Saturation field of competing exchange on the J₁–J₂ hyperoctagon lattice, J = (−2, 1)

Spins 1/2 sit on the infinite J₁–J₂ hyperoctagon lattice. Its 3D cell has four sites (A1 to A4), and A2(0,1,0) is A2 shifted by (0,1,0) cells. Each cell's 18 bonds form two symmetry classes:
class 1, J₁ = −2: A1–A2(0,1,0), A1–A3(0,0,−1), A1–A4, A2–A3(1,0,0), A2–A4, A3–A4 (first neighbours, making a connected net)
class 2, J₂ = 1: A1–A2, A1–A2(−1,0,−1), A1–A3, A1–A3(1,1,0), A1–A4(0,1,0), A1–A4(0,0,−1), A2–A3, A2–A3(0,−1,−1), A2–A4(1,0,0), A2–A4(0,−1,0), A3–A4(−1,0,0), A3–A4(0,0,1) (second neighbours, making separate nets)
H = Σ J Sᵢ·Sⱼ − h Σ Sᶻᵢ counts each bond once, with ħ = 1. Bound h*, the least h at which the fully polarized state is a ground state.

Bounds are rounded outwards (lower ones down, upper ones up), and a tiny safety margin can shift even round values. Gaps and percentages come from the printed bounds.

Let p₁, p₂ average the singlet projector Π = 1/4 − S·S by class, and n average ν = 1/2 − Sᶻ. A cell's energy exceeds the polarized state's by 12p₁ − 12p₂ + 4hn. Since 0 ≤ Πᵢⱼ ≤ νᵢ + νⱼ, and the antiferromagnetic couplings sum to 6 at A1, h* ≤ 6.

Give a magnon, or one flipped spin, the amplitudes u = 1, 0, −1, 0 on A1, A2, A3, A4, changing sign with each step along the third axis. A bond's Π is then (Δu)²/2, and by class Σ(Δu)² is 4 × 1² = 4 and 8 × 1² + 2 × 2² = 16. So h* ≥ (−2 × 4 + 16)/(2 × 2) = 2.

Each of these optimized states lies below the polarized one for h under its entry, by interval arithmetic.
state | h* ≥
two magnons over 3000 nearby relative positions, with Bloch phases (180°, 180°, 180°) per cell | 2.175
three magnons over 9000 nearby relative positions, with Bloch phases (180°, 0°, 180°) per cell | 2.065
one 16-site cluster, repeated by (1,2,1) (1,1,−1) (1,0,1), with n = 0.11 | 2.010
one 16-site cluster joined by four 4-site gates, repeated by (1,2,1) (1,1,−1) (1,0,1), with n = 0.13 | 2.017
A search for compact bound states of four magnons found none that beats one magnon.

Spread the coefficients of 12p₁ − 12p₂ + 4hn over a cluster to make an operator W, perhaps with added terms whose weights cancel over equivalent places. If W ≥ 0, then summing its symmetry copies shows that no state lies below the polarized one, so h* ≤ h. Here are six of 50 clusters tried with tuned weights, each the best trade-off of bound and simplicity in its size range, except V, picked as a weaker contrast:
I, A1 with three of its nine neighbours: A1, A4, A2(0,1,0), A3(0,0,−1)
II, A1 with six of its nine neighbours: A1, A4, A3(0,0,−1), A2, A2(−1,0,−1), A3, A4(0,0,−1)
III, A1 with seven of its nine neighbours: A1, A2(0,1,0), A4, A3(0,0,−1), A2, A2(−1,0,−1), A3, A4(0,0,−1)
IV, a triangle with nine of its 15 neighbours: A1, A2, A4, A3, A3(1,0,0), A3(0,0,−1), A1(0,−1,0), A2(0,1,0), A1(0,0,1), A2(−1,0,0), A4(0,1,0), A4(0,−1,0)
V, A1 with three of its nine neighbours and eight further sites: A1, A4, A2(0,1,0), A3(0,0,−1), A2(−1,0,0), A2(0,0,−1), A3(1,0,0), A3(0,1,0), A4(1,1,0), A4(−1,0,−1), A1(1,0,0), A1(−1,0,0)
VI, a class-1 bond with its twelve neighbours: A1, A2(0,1,0), A4, A3(0,0,−1), A4(0,1,0), A3(1,1,0), A3, A3(0,1,0), A4(0,0,−1), A4(1,1,0), A2, A1(0,1,0), A2(−1,0,−1), A1(1,1,1)
The table has the best h at which a search by Newton's method certified each, to 0.001, with the number of free weights in brackets.
cluster | sites | equal weights | tuned weights | added pair terms | added three-site terms | gap relative to 2.175 | seconds
I | 4 | 4.001 | 2.667 (1) | none free | none free | 23% | 0.2
II | 7 | 4.495 | 2.604 (8) | 2.591 (18) | 2.574 (40) | 18% | 1
III | 8 | 3.443 | 2.570 (11) | 2.541 (29) | 2.498 (86) | 15% | 2
IV | 12 | 4.926 | 2.490 (18) | 2.477 (66) | not run | 14% | 26
V | 12 | 5.423 | 2.667 (5) | 2.667 (13) | not run | 23% | 20
VI | 14 | 5.134 | 2.458 (10) | 2.448 (40) | not run | 13% | 35

At h = 2.46, number the sites of VI from 1 to 14 and share out these weights evenly:
Π, class 1, total 12: 2.174 over 1–2; 6.082 over 1–3, 1–4, 2–5, 2–6; 1.872 over 3–7, 4–9, 5–8, 6–10; 1.872 over 3–11, 4–13, 5–12, 6–14
Π, class 2, total −12: −4.171 over 1–5, 1–6, 2–3, 2–4; −2.15 over 1–7, 1–9, 2–8, 2–10; −2.149 over 1–11, 1–13, 2–12, 2–14; −1.884 over 3–4, 5–6; −1.646 over 7–11, 8–12, 9–13, 10–14
ν, total 9.84: 3.314 over 1, 2; 2.942 over 3, 4, 5, 6; 1.792 over 7, 8, 9, 10; 1.792 over 11, 12, 13, 14
With 1 to 6 flipped spins, W's lowest levels are 0.0018, 0.0015, 0.0019, 0.0073, 0.040, 0.072, and no other sector of flipped spins goes below the least of them. Interval Cholesky factorization proves W ≥ 0.0015 outside the polarized state, where it vanishes, so h* ≤ 2.46. The table's 2.458 comes from a separate certificate at that h, with the weights tuned to seven decimals.

The best upper bound is the table's entry for VI with added pair terms, whose certificate isn't printed. So 2.175 ≤ h* ≤ 2.448. Cluster VI closes 93% of the distance from 6 to 2.175. The softest single magnon found would put the threshold at 2.000, which the state of two magnons proves too low by at least 0.175.